When does the finite-range well (1 − r⁴)/r first bind in the s wave? Pointwise and averaged bounds

Take H = −∇² − g v(r) (ħ = 1, mass ½) in the continuum in three dimensions, with v(r) = (1 − r⁴)/r for r < 1 and v = 0 beyond. Bound states with ℓ = 0 appear at g = g₁, g₂, …. Write the radial function at zero energy as f, and bound g₁ by iterating from f₀ = 1. Compare the start 1 − r⁴/5, and the case of ℓ = 1.

Bounds are rounded outwards (lower ones down, upper ones up), and Temple's parameter ρ is rounded down. Errors and gaps come from the printed numbers.

Let h = Gf be the bounded solution of −h″ − 2h′/r = v f on r ≤ 1 with h′(1) = −h(1), which joins on to the radial function 1/r outside. G has a positive kernel and eigenvalues 1/gⱼ, so g₁ lies between the extremes of f/Gf for any positive f (Collatz–Wielandt). Put fₙ₊₁ = Gfₙ.

v f₀ = 1/r − r³
f₁ = 4/5 − r/2 + r⁵/30
f₀/f₁ has its minimum 1/(4/5) = 5/4 = 1.25 at r = 0, and has its maximum 1/(1/3) = 3 at r = 1. Indeed f₀ − (5/4)f₁ = r(15 − r⁴)/24 ≥ 0.
v f₁ = 4/(5r) − 1/2 − 4r³/5 + 8r⁴/15 − r⁸/30
f₂ = 107/225 − 2r/5 + r²/12 + 2r⁵/75 − 4r⁶/315 + r¹⁰/3300
f₁/f₂ has its minimum (4/5)/(107/225) = 180/107 ≈ 1.6822 at r = 0, and has its maximum (1/3)/(40/231) = 77/40 = 1.925 at r = 1. Indeed f₁ − (180/107)f₂ = r(42735 − 34650r − 2849r⁴ + 5280r⁵ − 126r⁹)/247170 ≥ 0.
v f₂ = 107/(225r) − 2/5 + r/12 − 107r³/225 + 32r⁴/75 − 121r⁵/1260 − 2r⁸/75 + 901r⁹/69300 − r¹³/3300
f₃ = 1761644/6670125 − 107r/450 + r²/15 − r³/144 + 107r⁵/6750 − 16r⁶/1575 + 121r⁷/70560 + r¹⁰/4125 − 901r¹¹/9147600 + r¹⁵/792000
f₂/f₃ has its minimum (107/225)/(1761644/6670125) = 3172015/1761644 ≈ 1.8006 at r = 0, and has its maximum (40/231)/(12455/133056) = 4608/2491 ≈ 1.8499 at r = 1. Then f₄ is found in the same way, but not written out.

G is symmetric, so aᵢ₊ⱼ = ∫₀¹ r² v fᵢ fⱼ dr depends only on i + j, and each aₖ/aₖ₊₁ is a Rayleigh quotient above g₁.
a₀ = 1/2 − 1/6 = 1/3 ≈ 0.3333333
a₁ = 2/5 − 1/6 − 2/15 + 8/105 − 1/330 = 40/231 ≈ 0.1731602, a₀/a₁ = 77/40 = 1.925
a₂ = 12455/133056 ≈ 0.09360720, a₁/a₂ = 4608/2491 ≈ 1.849859
a₃ = 2807681/55135080 ≈ 0.05092368, a₂/a₃ = 41288325/22461448 ≈ 1.838186
a₄ ≈ 0.02773506, a₃/a₄ ≈ 1.836076

Temple's inequality needs a number ρ ≤ g₂. Here Tr G = ∫₀¹ r v dr = 4/5 = 0.8, so g₁ ≤ a₁/a₂ ≤ 1.85 gives g₂ ≥ 1/(4/5 − 1/1.85) ≥ 3.85. With ρ = 3.85, g₁ ≥ (ρaₖ₊₁ − aₖ)/(ρaₖ₊₂ − aₖ₊₁) if the numerator is positive, and k = 0 gives about 0.333333/0.187228. The row for fₙ gives the extremes of fₙ₋₁/fₙ, and then Temple's lower and Rayleigh's upper bound from the unrounded moments up to a₂ₙ, each pair with its relative gap.

iterate | least ratio | greatest | gap/g₁ | Temple | Rayleigh | gap/g₁
f₁ | 1.25 | 3.00 | 95% | 1.780 | 1.850 | 3.8%
f₂ | 1.68 | 1.925 | 13% | 1.8341 | 1.83608 | 0.11%
f₃ | 1.800 | 1.850 | 2.7% | 1.835528 | 1.835599 | 0.0039%
f₄ | 1.8282 | 1.8382 | 0.54% | 1.8355782 | 1.83558096 | 0.00015%

A validated node count gives 1.835580250 < g₁ < 1.835580251, and g₂ ≈ 9.406. Measured from the middle of that interval, the last step divided the least ratio's error by 4.8 and Rayleigh's by 26. Knowing g₂ ≥ 9.4 would raise Temple's bound at f₂ to 1.835564, and cut its error from 0.081% to 0.00089%.

Starting instead from f₀ = 1 − r⁴/5:
v f₀ = 1/r − 6r³/5 + r⁷/5
f₁ = 176/225 − r/2 + r⁵/25 − r⁹/450
f₀/f₁ has its minimum 1/(176/225) = 225/176 ≈ 1.2784 at r = 0, and has its maximum (4/5)/(8/25) = 5/2 = 2.5 at r = 1. Indeed f₀ − (225/176)f₁ = r(1125 − 352r³ − 90r⁴ + 5r⁸)/1760 ≥ 0.
v f₁ = 176/(225r) − 1/2 − 176r³/225 + 27r⁴/50 − 19r⁸/450 + r¹²/450
f₂ = 404/875 − 88r/225 + r²/12 + 88r⁵/3375 − 9r⁶/700 + 19r¹⁰/49500 − r¹⁴/94500
f₁/f₂ has its minimum (176/225)/(404/875) = 1540/909 ≈ 1.6942 at r = 0, and has its maximum (8/25)/(14512/86625) = 3465/1814 ≈ 1.9101 at r = 1. Indeed f₁ − (1540/909)f₂ = r(199545 − 173250r − 5122r⁴ + 26730r⁵ − 2727r⁸ − 798r⁹ + 22r¹³)/1227150 ≥ 0.
a₀ = 1/2 − 7/30 + 11/250 − 1/350 = 808/2625 ≈ 0.3078095
a₁ = 88/225 − 1/6 − 176/1125 + 16/175 + 88/5625 − 169/12375 + 4/5625 − 1/42750 = 148224/914375 ≈ 0.1621042, a₀/a₁ = 105545/55584 ≈ 1.898838
a₂ = 1659227/18900000 ≈ 0.08778979, a₁/a₂ ≈ 1.846504
So a₁/a₂ gives g₁ ≤ 1.847, an error of 0.62% instead of 0.79%, and f₁/f₂ lies between 1.69 and 1.911, a gap of 12% instead of 13%.

For ℓ = 1, the radial function is r f, −h″ − 4h′/r = v f with h′(1) = −3h(1), and aᵢ₊ⱼ = ∫₀¹ r⁴ v fᵢ fⱼ dr. From f₀ = 1:
v f₀ = 1/r − r³
f₁ = 4/15 − r/4 + r⁵/40
f₀/f₁ has its minimum 1/(4/15) = 15/4 = 3.75 at r = 0, and has its maximum 1/(1/24) = 24 at r = 1. Indeed f₀ − (15/4)f₁ = 3r(10 − r⁴)/32 ≥ 0.
v f₁ = 4/(15r) − 1/4 − 4r³/15 + 11r⁴/40 − r⁸/40
f₂ = 79/1800 − r/15 + r²/40 + r⁵/150 − 11r⁶/2160 + r¹⁰/5200
f₁/f₂ has its minimum (4/15)/(79/1800) = 480/79 ≈ 6.0759 at r = 0, and has its maximum (1/24)/(7/1755) = 585/56 ≈ 10.446 at r = 1.
a₀ = 1/4 − 1/8 = 1/8 = 0.125
a₁ = 1/15 − 1/20 − 1/30 + 11/360 − 1/520 = 7/585 ≈ 0.01196581, a₀/a₁ = 585/56 ≈ 10.44643
a₂ = 737/561600 ≈ 0.001312322, a₁/a₂ = 6720/737 ≈ 9.118046
a₃ = 37067/247779000 ≈ 0.0001495970, a₂/a₃ = 33817245/3854968 ≈ 8.772380
a₄ ≈ 0.000017275611, a₃/a₄ ≈ 8.659434
Tr G² = 1/60 ≈ 0.016667 and g₁ ≤ a₁/a₂ ≤ 9.119 allow ρ = 14.6. Temple's quotient at f₂ is about 0.000871795/0.000102627, so the moments give 8.494 ≤ g₁ ≤ 8.660, while f₁/f₂ lies between 6.07 and 10.45. These gaps are 1.9% and 51% of the node count's g₁ ≈ 8.595.